A lower bound worked in full for methylborane (CH₃BH₂), (4e, 4o)

The model geometry is Cs, with these bond lengths in Å: B–C 1.56; B–H1, B–H2 1.21; C–H3 1.11; C–H4, C–H5 1.10. Angles: H3–C–B 104°, H4–C–B 115°, H1–B–C 121°. Dihedrals: H3–C–B–H1 88°, H4–C–B–H1 −27°, H5–C–B–H1 −157°. H is the Coulomb Hamiltonian of 4 electrons in the 4 natural orbitals of a ¹A′ CASSCF/def2-SVP solution, with 6 inner orbitals (5 a′, 1 a″) kept full.

Orbitals (Cs labels; main atomic weights):
1 (a′): σ(C–H4, C–H5); H4/H5 1s 44%, C 2p 34%
2 (a″): σ(C–H4, C–H5); C 2p 55%, H4/H5 1s 44%
3 (a′): σ*(C–H4, C–H5); H4/H5 1s 51%, C 2s 24%
4 (a″): σ*(C–H4, C–H5); H4/H5 1s 53%, C 2p 41%

With E_pq = Σ_σ a†_pσ a_qσ, and leaving out the constant energy of the nuclei and inner orbitals, H = Σ h_pq E_pq + ½ Σ (pq|rs)(E_pq E_rs − δ_qr E_ps). The integrals below, rounded to whole millihartrees (mEh), define this finite model, whose lower bounds say nothing about the continuum. Those not related to them by permutation symmetry are zero.
h₁₁ = −2181, h₂₂ = −1972, h₃₃ = −1289, h₄₄ = −1214, h₁₃ = 234, h₂₄ = 169
(11|11) = 582, (22|22) = 522, (33|33) = 601, (44|44) = 581, (11|22) = 521, (11|33) = 572, (11|44) = 526, (22|33) = 519, (22|44) = 530, (33|44) = 551
(12|12) = 134, (13|13) = 122, (14|14) = 50, (23|23) = 65, (24|24) = 119, (34|34) = 128
(11|13) = −89, (11|24) = −44, (12|14) = 29, (12|23) = 48, (12|34) = 121, (13|22) = −49, (13|24) = 95, (13|33) = −91, (13|44) = −69, (14|23) = 55, (14|34) = 36, (22|24) = −54, (23|34) = 54, (24|33) = −43, (24|44) = −83

Enclose its lowest singlet energy E by a trial state and a certificate short enough to check.

Energy bounds are rounded outwards (lower ones down, upper ones up), and floors on eigenvalues and the certificate's constant are rounded down. Gaps come from the printed energies.

The determinant Φ with occupations |2200⟩ has E₀ = 2h₁₁ + 2h₂₂ + (11|11) + (22|22) + 4(11|22) − 2(12|12) = −5386. These orthogonal functions have its spin:
E₃₁E₄₂Φ, with squared norm 4 and coupling to Φ 4(13|24) − 2(14|23) = 270
E₄₂²Φ/2, with coupling to Φ (24|24) = 119, lies −2h₂₂ + 2h₄₄ − (22|22) + (44|44) − 4(11|22) + 4(11|44) + 2(12|12) − 2(14|14) = 1763 above it
E₃₁²Φ/2, with coupling to Φ (13|13) = 122
E₃₂²Φ/2, with coupling to Φ (23|23) = 65
E₄₁²Φ/2, with coupling to Φ (14|14) = 50
On Φ and these, H − E₀ has the lower triangle [0; 270, 8006; 119, 138, 1763; 122, 138, 0, 1933; 65, −352, 128, 134, 1673; 50, −352, 134, 128, 0, 1999]. The coefficients 1, −0.03, −0.06, −0.06, −0.04, −0.02 give E ≤ −5386 − 26.7198/1.0128 ≤ −5412.38. Full CI, which is numerically exact, gives E ≤ −5420.222, so the correlation energy E₀ − E is 34.222 mEh.

On 4 electrons, H is a sum over pairs of K = (h + h′)/3 + v, where h and h′ act on the pair's two electrons and v is their repulsion. A singlet has on average 3 singlet and 3 triplet pairs. Each costs at least K's lowest eigenvalue for its spin (the D condition). The normalized pair 11 has 2×(−2181)/3 + 582 = −872.0, and 12 has (−2181 − 1972)/3 + 521 ± 134. Here are K's blocks, as rounded lower triangles, each with a floor on its eigenvalues that was proved by exact elimination.
Singlet 11, 13, 22, 24, 33, 44: [−872.0; −15.6, −462.7; 134.0, 67.9, −792.7; 41.0, 176.0, 3.3, −413.0; 122.0, −18.4, 65.0, 76.4, −258.3; 50.0, 50.9, 119.0, −37.7, 128.0, −228.3] ≥ −986.8
Singlet 12, 14, 23, 34: [−729.3; 41.3, −555.7; 77.0, 216.0, −503.0; 150.0, 45.0, 67.3, −155.3] ≥ −783.3
Triplet 12, 14, 23, 34: [−997.3; −16.7, −655.7; 19.0, 26.0, −633.0; 40.0, −27.0, 40.7, −411.3] ≥ −1001.6
Triplet 13, 24: [−706.7; 66.0, −651.0] ≥ −750.5
So E ≥ −3×986.8 − 3×1001.6 = −5965.2, a gap of 1592% of the correlation energy.

Holes give the Q condition. The full shell has the Fock elements F₁₁ = −2181 + 582 + 2×521 − 134 + 2×572 − 122 + 2×526 − 50 = 1333, F₂₂ = −1972 + 522 + 2×521 − 134 + 2×519 − 65 + 2×530 − 119 = 1372, F₃₃ = −1289 + 601 + 2×572 − 122 + 2×519 − 65 + 2×551 − 128 = 2281, F₄₄ = −1214 + 581 + 2×526 − 50 + 2×530 − 119 + 2×551 − 128 = 2284, F₁₃ = −266 and F₂₄ = −225, and the energy tr(h + F) = 614. Its 4 holes have −F for h and the same repulsion, and form 3 singlet and 3 triplet pairs.
Singlet 11, 13, 22, 24, 33, 44: [−306.7; −0.5, −510.7; 134.0, 67.9, −392.7; 41.0, 176.0, 29.7, −569.7; 122.0, −3.3, 65.0, 76.4, −919.7; 50.0, 50.9, 119.0, −11.3, 128.0, −941.7] ≥ −1078.9
Singlet 12, 14, 23, 34: [−246.7; 60.0, −629.7; 87.7, 216.0, −633.7; 150.0, 55.7, 86.0, −842.7] ≥ −896.4
Triplet 12, 14, 23, 34: [−514.7; 2.0, −729.7; 8.3, 26.0, −763.7; 40.0, −16.3, 22.0, −1098.7] ≥ −1103.7
Triplet 13, 24: [−754.7; 66.0, −807.7] ≥ −852.4
So E ≥ 614 − 3×1078.9 − 3×1103.7 = −5933.8, a gap of 1501%.

Subtracting squares first does better. Let γ_pq = ⟨E_pq⟩ and Γ_pq,rs = Σ_στ ⟨a†_pσ a†_qτ a_sτ a_rσ⟩ = Γ_qp,sr = Γ_rs,pq in a real state, so that ⟨H⟩ = Σ h_pq γ_pq + ½ Σ (pr|qs) Γ_pq,rs. ‖B‖² is ⟨B†B⟩ summed over any spin components, P†_pq = a†_p↑a†_q↓ + a†_q↑a†_p↓ (one term if p = q), and σ_pq = a†_p σ a_q with Pauli's matrices.
s₁ = ‖P†₁₂ + 0.3P†₂₃ + 0.18P†₁₄ + 0.09P†₃₄‖² = 2.261 − 1.0324γ₁₁ − 1.09γ₂₂ − 0.0981γ₃₃ − 0.0405γ₄₄ − 0.6324γ₁₃ − 0.414γ₂₄ + Γ₁₂,₁₂ + Γ₁₂,₂₁ + 0.0324Γ₁₄,₁₄ + 0.0324Γ₁₄,₄₁ + 0.09Γ₂₃,₂₃ + 0.09Γ₂₃,₃₂ + 0.0081Γ₃₄,₃₄ + 0.0081Γ₃₄,₄₃ + 0.36Γ₁₂,₁₄ + 0.6Γ₁₂,₂₃ + 0.6Γ₁₂,₃₂ + 0.18Γ₁₂,₃₄ + 0.36Γ₁₂,₄₁ + 0.18Γ₁₂,₄₃ + 0.108Γ₁₄,₂₃ + 0.108Γ₁₄,₃₂ + 0.0324Γ₁₄,₃₄ + 0.0324Γ₁₄,₄₃ + 0.054Γ₂₃,₃₄ + 0.054Γ₂₃,₄₃
s₂ = ‖P†₂₂ + 0.7P†₁₁ + 0.1P†₃₃ + 0.1P†₄₄‖² = 1.51 − 0.49γ₁₁ − γ₂₂ − 0.01γ₃₃ − 0.01γ₄₄ + 0.245Γ₁₁,₁₁ + 0.5Γ₂₂,₂₂ + 0.005Γ₃₃,₃₃ + 0.005Γ₄₄,₄₄ + 0.7Γ₁₁,₂₂ + 0.07Γ₁₁,₃₃ + 0.07Γ₁₁,₄₄ + 0.1Γ₂₂,₃₃ + 0.1Γ₂₂,₄₄ + 0.01Γ₃₃,₄₄
s₃ = ‖P†₂₂ + 0.78P†₁₃ + 0.31P†₂₄ + 0.08P†₄₄‖² = 2.4154 − 0.6084γ₁₁ − 1.0961γ₂₂ − 0.6084γ₃₃ − 0.1025γ₄₄ − 0.6696γ₂₄ + 0.6084Γ₁₃,₁₃ + 0.6084Γ₁₃,₃₁ + 0.5Γ₂₂,₂₂ + 0.0961Γ₂₄,₂₄ + 0.0961Γ₂₄,₄₂ + 0.0032Γ₄₄,₄₄ + 1.56Γ₁₃,₂₂ + 0.4836Γ₁₃,₂₄ + 0.4836Γ₁₃,₄₂ + 0.1248Γ₁₃,₄₄ + 0.62Γ₂₂,₂₄ + 0.08Γ₂₂,₄₄ + 0.0496Γ₂₄,₄₄
s₄ = ‖E₂₄ + 0.85E₁₃ + 0.14E₃₁ + 0.13E₄₂‖² = 0.0196γ₁₁ + 0.0169γ₂₂ + 0.7225γ₃₃ + γ₄₄ + 0.7421Γ₁₃,₃₁ + 1.0169Γ₂₄,₄₂ + 0.238Γ₁₁,₃₃ + 0.501Γ₁₂,₃₄ + 1.7364Γ₁₄,₃₂ + 0.26Γ₂₂,₄₄
s₅ = ‖σ₁₃ + 0.34σ₂₄ − 0.09σ₃₁ − 0.06σ₄₂‖² = 0.0243γ₁₁ + 0.0108γ₂₂ + 3γ₃₃ + 0.3468γ₄₄ − 2.0162Γ₁₃,₁₃ − 1.0081Γ₁₃,₃₁ − 0.2384Γ₂₄,₂₄ − 0.1192Γ₂₄,₄₂ + 0.54Γ₁₁,₃₃ + 0.1812Γ₁₂,₃₄ + 0.3624Γ₁₂,₄₃ − 1.3816Γ₁₄,₂₃ − 0.6908Γ₁₄,₃₂ + 0.1224Γ₂₂,₄₄
s₆ = ‖E₂₃ + 0.89E₁₄ + 0.06E₃₂ + 0.05E₄₁‖² = 0.0025γ₁₁ + 0.0036γ₂₂ + γ₃₃ + 0.7921γ₄₄ + 0.7946Γ₁₄,₄₁ + 1.0036Γ₂₃,₃₂ + 0.089Γ₁₁,₄₄ + 0.2068Γ₁₂,₄₃ + 1.786Γ₁₃,₄₂ + 0.12Γ₂₂,₃₃
s₇ = ‖P†₁₃ − 0.43P†₂₄ − 0.25P†₁₁‖² = 2.4323 − 1.0625γ₁₁ − 0.1849γ₂₂ − γ₃₃ − 0.1849γ₄₄ + 0.5γ₁₃ + 0.03125Γ₁₁,₁₁ + Γ₁₃,₁₃ + Γ₁₃,₃₁ + 0.1849Γ₂₄,₂₄ + 0.1849Γ₂₄,₄₂ − 0.5Γ₁₁,₁₃ + 0.215Γ₁₁,₂₄ − 0.86Γ₁₃,₂₄ − 0.86Γ₁₃,₄₂
s₈ = ‖P†₁₁ + 0.43P†₁₃ + 0.41P†₂₄ + 0.09P†₃₃‖² = 1.7141 − 1.1849γ₁₁ − 0.1681γ₂₂ − 0.193γ₃₃ − 0.1681γ₄₄ − 0.9374γ₁₃ + 0.5Γ₁₁,₁₁ + 0.1849Γ₁₃,₁₃ + 0.1849Γ₁₃,₃₁ + 0.1681Γ₂₄,₂₄ + 0.1681Γ₂₄,₄₂ + 0.00405Γ₃₃,₃₃ + 0.86Γ₁₁,₁₃ + 0.82Γ₁₁,₂₄ + 0.09Γ₁₁,₃₃ + 0.3526Γ₁₃,₂₄ + 0.0774Γ₁₃,₃₃ + 0.3526Γ₁₃,₄₂ + 0.0738Γ₂₄,₃₃

In ⟨H⟩ − 149s₁ − 188.4s₂ − 58s₃ − 258.7s₄ − 36s₅ − 216.1s₆ − 54.8s₇ − 46s₈, these coefficients change:
constant: −2.261×149 − 1.51×188.4 − 2.4154×58 − 2.4323×54.8 − 1.7141×46 ≥ −973.61
γ₁₁: −2181 + 1.0324×149 + 0.49×188.4 + 0.6084×58 − 0.0196×258.7 − 0.0243×36 − 0.0025×216.1 + 1.0625×54.8 + 1.1849×46 ≈ −1793.32
γ₂₂: −1972 + 1.09×149 + 188.4 + 1.0961×58 − 0.0169×258.7 − 0.0108×36 − 0.0036×216.1 + 0.1849×54.8 + 0.1681×46 ≈ −1545.29
γ₃₃: −1289 + 0.0981×149 + 0.01×188.4 + 0.6084×58 − 0.7225×258.7 − 3×36 − 216.1 + 54.8 + 0.193×46 ≈ −1684.54
γ₄₄: −1214 + 0.0405×149 + 0.01×188.4 + 0.1025×58 − 258.7 − 0.3468×36 − 0.7921×216.1 + 0.1849×54.8 + 0.1681×46 ≈ −1624.63
γ₁₃: 468 + 0.6324×149 − 0.5×54.8 + 0.9374×46 ≈ 577.95
γ₂₄: 338 + 0.414×149 + 0.6696×58 ≈ 438.52
Γ₁₁,₁₁: 291 − 0.245×188.4 − 0.03125×54.8 − 0.5×46 ≈ 220.13
Γ₁₂,₁₂: 521 − 149 = 372
Γ₁₂,₂₁: 134 − 149 = −15
Γ₁₃,₁₃: 572 − 0.6084×58 + 2.0162×36 − 54.8 − 0.1849×46 ≈ 545.99
Γ₁₃,₃₁: 122 − 0.6084×58 − 0.7421×258.7 + 1.0081×36 − 54.8 − 0.1849×46 ≈ −132.28
Γ₁₄,₁₄: 526 − 0.0324×149 ≈ 521.17
Γ₁₄,₄₁: 50 − 0.0324×149 − 0.7946×216.1 ≈ −126.54
Γ₂₂,₂₂: 261 − 0.5×188.4 − 0.5×58 = 137.8
Γ₂₃,₂₃: 519 − 0.09×149 = 505.59
Γ₂₃,₃₂: 65 − 0.09×149 − 1.0036×216.1 ≈ −165.29
Γ₂₄,₂₄: 530 − 0.0961×58 + 0.2384×36 − 0.1849×54.8 − 0.1681×46 ≈ 515.14
Γ₂₄,₄₂: 119 − 0.0961×58 − 1.0169×258.7 + 0.1192×36 − 0.1849×54.8 − 0.1681×46 ≈ −163.22
Γ₃₃,₃₃: 300.5 − 0.005×188.4 − 0.00405×46 ≈ 299.37
Γ₃₄,₃₄: 551 − 0.0081×149 ≈ 549.79
Γ₃₄,₄₃: 128 − 0.0081×149 ≈ 126.79
Γ₄₄,₄₄: 290.5 − 0.005×188.4 − 0.0032×58 ≈ 289.37
Γ₁₁,₁₃: −178 + 0.5×54.8 − 0.86×46 = −190.16
Γ₁₁,₂₂: 134 − 0.7×188.4 = 2.12
Γ₁₁,₂₄: 58 − 0.215×54.8 − 0.82×46 ≈ 8.5
Γ₁₁,₃₃: 122 − 0.07×188.4 − 0.238×258.7 − 0.54×36 − 0.09×46 ≈ 23.66
Γ₁₁,₄₄: 50 − 0.07×188.4 − 0.089×216.1 ≈ 17.58
Γ₁₂,₁₄: −88 − 0.36×149 = −141.64
Γ₁₂,₂₃: 96 − 0.6×149 = 6.6
Γ₁₂,₃₂: −98 − 0.6×149 = −187.4
Γ₁₂,₃₄: 190 − 0.18×149 − 0.501×258.7 − 0.1812×36 ≈ 27.05
Γ₁₂,₄₁: 58 − 0.36×149 = 4.36
Γ₁₂,₄₃: 110 − 0.18×149 − 0.3624×36 − 0.2068×216.1 ≈ 25.44
Γ₁₃,₂₂: 96 − 1.56×58 = 5.52
Γ₁₃,₂₄: 242 − 0.4836×58 + 0.86×54.8 − 0.3526×46 ≈ 244.86
Γ₁₃,₃₃: −182 − 0.0774×46 ≈ −185.56
Γ₁₃,₄₂: 110 − 0.4836×58 − 1.786×216.1 + 0.86×54.8 − 0.3526×46 ≈ −273.1
Γ₁₃,₄₄: 72 − 0.1248×58 ≈ 64.76
Γ₁₄,₂₃: 242 − 0.108×149 + 1.3816×36 ≈ 275.65
Γ₁₄,₃₂: 190 − 0.108×149 − 1.7364×258.7 + 0.6908×36 ≈ −250.43
Γ₁₄,₃₄: −138 − 0.0324×149 ≈ −142.83
Γ₁₄,₄₃: 72 − 0.0324×149 ≈ 67.17
Γ₂₂,₂₄: −108 − 0.62×58 = −143.96
Γ₂₂,₃₃: 65 − 0.1×188.4 − 0.12×216.1 ≈ 20.23
Γ₂₂,₄₄: 119 − 0.1×188.4 − 0.08×58 − 0.26×258.7 − 0.1224×36 ≈ 23.85
Γ₂₃,₃₄: 108 − 0.054×149 ≈ 99.95
Γ₂₃,₄₃: −86 − 0.054×149 ≈ −94.05
Γ₂₄,₃₃: 108 − 0.0738×46 ≈ 104.61
Γ₂₄,₄₄: −166 − 0.0496×58 ≈ −168.88
Γ₃₃,₄₄: 128 − 0.01×188.4 ≈ 126.12
Sharing each, unrounded, among its equal moments gives new integrals, and a new K.
Singlet 11, 13, 22, 24, 33, 44: [−755.29; 1.76, −745.58; 2.12, 3.90, −754.59; 6.01, −14.12, 1.57, −704.72; 23.66, 5.01, 20.23, 73.97, −524.29; 17.58, 45.79, 23.85, −16.05, 126.12, −504.34] ≥ −757.96
Singlet 12, 14, 23, 34: [−755.87; 4.45, −744.69; 5.92, 12.61, −736.31; 26.25, 58.50, 76.04, −426.47] ≥ −757.97
Triplet 12, 14, 23, 34: [−725.87; 0.09, −491.60; 0.68, 263.04, −405.73; 0.80, −8.68, 23.91, −680.06] ≥ −725.92
Triplet 13, 24: [−481.02; 258.98, −378.28] ≥ −693.68
So E ≥ −973.61 − 3×757.97 − 3×725.92 = −5425.28, a gap of 15%, and with the short trial state −5425.28 ≤ E ≤ −5412.38.

What each square buys, with the weights optimized afresh each time:
square | E ≥ with those up to it | E ≥ with all but it
s₁ | −5727 | −5710
s₂ | −5526.5 | −5683
s₃ | −5471.5 | −5459.4
s₄ | −5447.5 | −5464.9
s₅ | −5440.6 | −5434.5
s₆ | −5438.3 | −5433.1
s₇ | −5435.8 | −5438.2
s₈ | −5424.5 | −5435.8

A semidefinite program over all squares of aa, a†a† and a†a (DQG) certifies −5421.073 (a gap of 2.5%, in 0.02 s). Adding T1 and T2′, the sums of two squares of cubic operators whose three-electron terms cancel, gives −5420.226 (a gap of 0.012%, in 0.04 s).